Ising model on the trellis lattice, with J₁, J₂, J₂′, J₃, J₆ and J₇

The infinite trellis lattice has sites (0,0), (0,1), repeated with periods (2,0) and (1,2), with metric R² = x² + 3y². Each site has a spin σ = ±1, and H = Σ J σᵢσⱼ, counting each pair once, with couplings labelled by symmetry class.

class | R² | example | pairs per site
1 | 3 | (0,0) to (0,1) | 1/2
2 | 4 | (1,−1) to (0,0) | 1
2′ | 4 | (0,0) to (2,0) | 1
3 | 7 | (0,0) to (2,1) | 1
6 | 16 | (0,0) to (4,0) | 1
7 | 19 | (0,0) to (4,1) | 1

Bound the ground-state energy per site, E₀, for (J₁, J₂, J₂′, J₃, J₆, J₇) = (3, 1, −1, 2, 1, −1), (4, −2, −1, 1, 1, −1), (−3, 3, −1, 1, 1, 1), (−3, −1, 1, 1, 1, 1) and (−5, −2, 1, 4, −1, 1).

With spatial averages C = ⟨σᵢσⱼ⟩, the energy per site is E = (1/2)J₁C₁ + J₂C₂ + J₂′C₂′ + J₃C₃ + J₆C₆ + J₇C₇. An inequality that holds in every state of a small cluster can be averaged over all the cluster's symmetry images. That makes it a linear constraint on these moments in any configuration, periodic or not. Below, a, b, c, … are the values on a cluster's sites, in order, and brackets give the classes of their pairs. Each step adds a constraint that the last optimum violates, and minimizes E again. The steps were picked from a wider search, with the final certificate known.

For (3, 1, −1, 2, 1, −1), E = (3/2)C₁ + C₂ − C₂′ + 2C₃ + C₆ − C₇. Term by term, E ≥ −15/2 at the moments (C₁, C₂, C₂′, C₃, C₆, C₇) = (−1, −1, 1, −1, −1, 1).
On the triangle a (−2,0), b (0,0), c (2,1) [ab in class 2′; bc in 3; ac in 7], ⟨(b+c−a)²⟩ = 3 − 2C₂′ + 2C₃ − 2C₇ ≥ 1, as the sum is odd, so L₁ = 1 − C₂′ + C₃ − C₇ ≥ 0. It was −2 at the last optimum; now linear programming gives E ≥ −11/2 at (−1, −1, 1, −1, −1, −1).
On the straight row a (−2,0), b (0,0), c (2,0) [ab, bc in 2′; ac in 6], (a−b+c)² ≥ 1 gives L₂ = 1 − 2C₂′ + C₆ ≥ 0. It was −2, but (−1, −1, 0, −1, −1, 0) still reaches −11/2.
On (0,0), (2,0), (0,1) [ac in 1; ab in 2′; bc in 3], (a+b+c)² ≥ 1 gives L₃ = 1 + C₁ + C₂′ + C₃ ≥ 0. It was −1; now E ≥ −9/2 at (−1, −1, 0, 0, −1, 1).
On (1,−1), (0,0), (2,0) [ab, ac in 2; bc in 2′], (a+b+c)² ≥ 1 gives L₄ = 1 + 2C₂ + C₂′ ≥ 0. It was −1; now E ≥ −4 at (−1, −1/2, 0, 0, −1, 1).
The certificate is E + 4 = L₁ + (3/4)L₂ + L₃ + (1/2)L₄ + (1/2)(1 + C₁) + (1/4)(1 + C₆), in which no term is negative. From above, a search of periodic cells suggests σ = −1 only where 2x − y ≡ 0, 3, 7, 12 mod 16 (8-site cell). Per cell 4 of 4, 6 of 8, 4 of 8, 4 of 8, 8 of 8 and 0 of 8 pairs are antiparallel, which matches the optimum, so E₀ = −4.
Relative to the ordering energy (a uniformly random configuration’s energy minus this one’s), 4, the gap went 88%, 38%, 38%, 13%, 0, and dropping one constraint reopens it to 38% (L₁), 38% (L₂), 25% (L₃) or 13% (L₄). For general couplings the multipliers are −J₇ on L₁, (J₂ − 2J₂′ + 2J₃ + 4J₇)/4 on L₂, J₃ + J₇ on L₃, J₂/2 on L₄, (J₁ − 2J₃ − 2J₇)/2 on (1 + C₁) and (2J₂′ + 4J₆ − J₂ − 2J₃ − 4J₇)/4 on (1 + C₆). Varying J₆ alone, the proof holds for J₆ ≥ 3/4. Below 3/4 the structure is beaten by σ = −1 only where y ≡ 1 mod 2 (2-site cell), with moments (−1, −1, 1, −1, 1, −1).

For (4, −2, −1, 1, 1, −1), E = 2C₁ − 2C₂ − C₂′ + C₃ + C₆ − C₇. With L₁ to L₄, E ≥ −6 at (−1, 1, 0, 0, −1, 1).
On the sites of L₄, (b+c−a)² ≥ 1 gives L₅ = 1 − 2C₂ + C₂′ ≥ 0. It was −1; now E ≥ −5 at (−1, 1/2, 0, 0, −1, 1).
The certificate is E + 5 = L₁ + (1/2)L₂ + L₅ + 2(1 + C₁) + (1/2)(1 + C₆). Take σ = −1 only where 2x − 3y ≡ 0, 1, 5, 12 mod 16 (8-site cell). Per cell 4 of 4, 2 of 8, 4 of 8, 4 of 8, 8 of 8 and 0 of 8 pairs are antiparallel, which matches the optimum, so E₀ = −5.
Relative to the ordering energy, 5, the gap went 20%, 0, and dropping one constraint reopens it to 20% (L₁), 20% (L₂) or 20% (L₅). The simpler choice of σ = −1 only where x + y ≡ 0 mod 2 (4-site cell) has moments (−1, 1, 1, −1, 1, −1), so the certificate's nonzero term is 1 + C₆ = 2, and it lies (1/2)·2 = 1 above the lower bound.

For (−3, 3, −1, 1, 1, 1), E = −(3/2)C₁ + 3C₂ − C₂′ + C₃ + C₆ + C₇. With L₁ to L₅, E ≥ −13/2 at (1, −1, 1, −1, 1, −1).
On the sites of L₃, (b+c−a)² ≥ 1 gives L₆ = 1 − C₁ − C₂′ + C₃ ≥ 0. It was −2; now E ≥ −5 at (1, −1/2, 0, 0, −1, −1).
The certificate is E + 5 = (3/4)L₂ + (3/2)L₄ + L₆ + (1/2)(1 − C₁) + (1/4)(1 + C₆) + (1 + C₇). Take σ = −1 only where 2x − 3y ≡ 0, 1, 4, 13 mod 16 (8-site cell). Per cell 0 of 4, 6 of 8, 4 of 8, 4 of 8, 8 of 8 and 8 of 8 pairs are antiparallel, which matches the optimum, so E₀ = −5.
Relative to the ordering energy, 5, the gap went 30%, 0, and dropping one constraint reopens it to 30% (L₂), 30% (L₄) or 30% (L₆). For general couplings the multipliers are (J₂ − 2J₂′ − 2J₃)/4 on L₂, J₂/2 on L₄, J₃ on L₆, (−J₁ − 2J₃)/2 on (1 − C₁), (2J₂′ + 2J₃ + 4J₆ − J₂)/4 on (1 + C₆) and J₇ on (1 + C₇). Varying J₆ alone, the proof holds for J₆ ≥ 3/4.

For (−3, −1, 1, 1, 1, 1), E = −(3/2)C₁ − C₂ + C₂′ + C₃ + C₆ + C₇. With L₁ to L₆, E ≥ −11/2 at (1, 0, −1, −1, −1, −1).
On (−2,0), (2,0), (0,1) [ac, bc in 3; ab in 6], (a+b+c)² ≥ 1 gives L₇ = 1 + 2C₃ + C₆ ≥ 0. It was −2; now E ≥ −9/2 at (1, 0, −1, 0, −1, −1).
On the sites of L₃, (a+b−c)² ≥ 1 gives L₈ = 1 − C₁ + C₂′ − C₃ ≥ 0. It was −1; now E ≥ −4 at (1, 1/2, 0, 0, −1, −1).
The certificate is E + 4 = (1/2)L₅ + (3/4)L₇ + (1/2)L₈ + (1 − C₁) + (1/4)(1 + C₆) + (1 + C₇). Take σ = −1 only where 2x − y ≡ 0, 3, 4, 15 mod 16 (8-site cell). Per cell 0 of 4, 2 of 8, 4 of 8, 4 of 8, 8 of 8 and 8 of 8 pairs are antiparallel, which matches the optimum, so E₀ = −4.
Relative to the ordering energy, 4, the gap went 38%, 13%, 0, and dropping one constraint reopens it to 13% (L₅), 38% (L₇) or 13% (L₈). As C₂ = 1/2 − (1/2)L₅ + (1/4)L₇ + (1/2)L₈ − (1/2)(1 − C₁) − (1/4)(1 + C₆), any configuration within ε of E₀ has 1/2 − ε ≤ C₂ ≤ 1/2 + ε.

For (−5, −2, 1, 4, −1, 1), E = −(5/2)C₁ − 2C₂ + C₂′ + 4C₃ − C₆ + C₇. With L₁ to L₈, E ≥ −19/2 at (1, 0, −1, −1, 1, −1).
On (0,0), (4,0), (0,1) [ac in 1; ab in 6; bc in 7], (b+c−a)² ≥ 1 gives L₉ = 1 − C₁ − C₆ + C₇ ≥ 0. It was −2; now E ≥ −15/2 at (1, 0, −1, −1, 1, 1).
The certificate is E + 15/2 = L₅ + L₉ + (3/2)(1 − C₁) + 4(1 + C₃). Take σ = −1 only where 2x − y ≡ 0, 7 mod 8 (4-site cell). Per cell 0 of 2, 2 of 4, 4 of 4, 4 of 4, 0 of 4 and 0 of 4 pairs are antiparallel, which matches the optimum, so E₀ = −15/2.
Relative to the ordering energy, 15/2, the gap went 27%, 0, and dropping one constraint reopens it to 27% (L₅) or 27% (L₉). The simpler choice of σ = −1 only where y ≡ 1 mod 2 (2-site cell) has moments (−1, −1, 1, −1, 1, −1), so the certificate's nonzero terms are L₅ = 4 and 1 − C₁ = 2, and it lies 4 + (3/2)·2 = 7 above the lower bound.

The searches whose results were kept took under 0.01 s, with candidate clusters and inequalities already listed.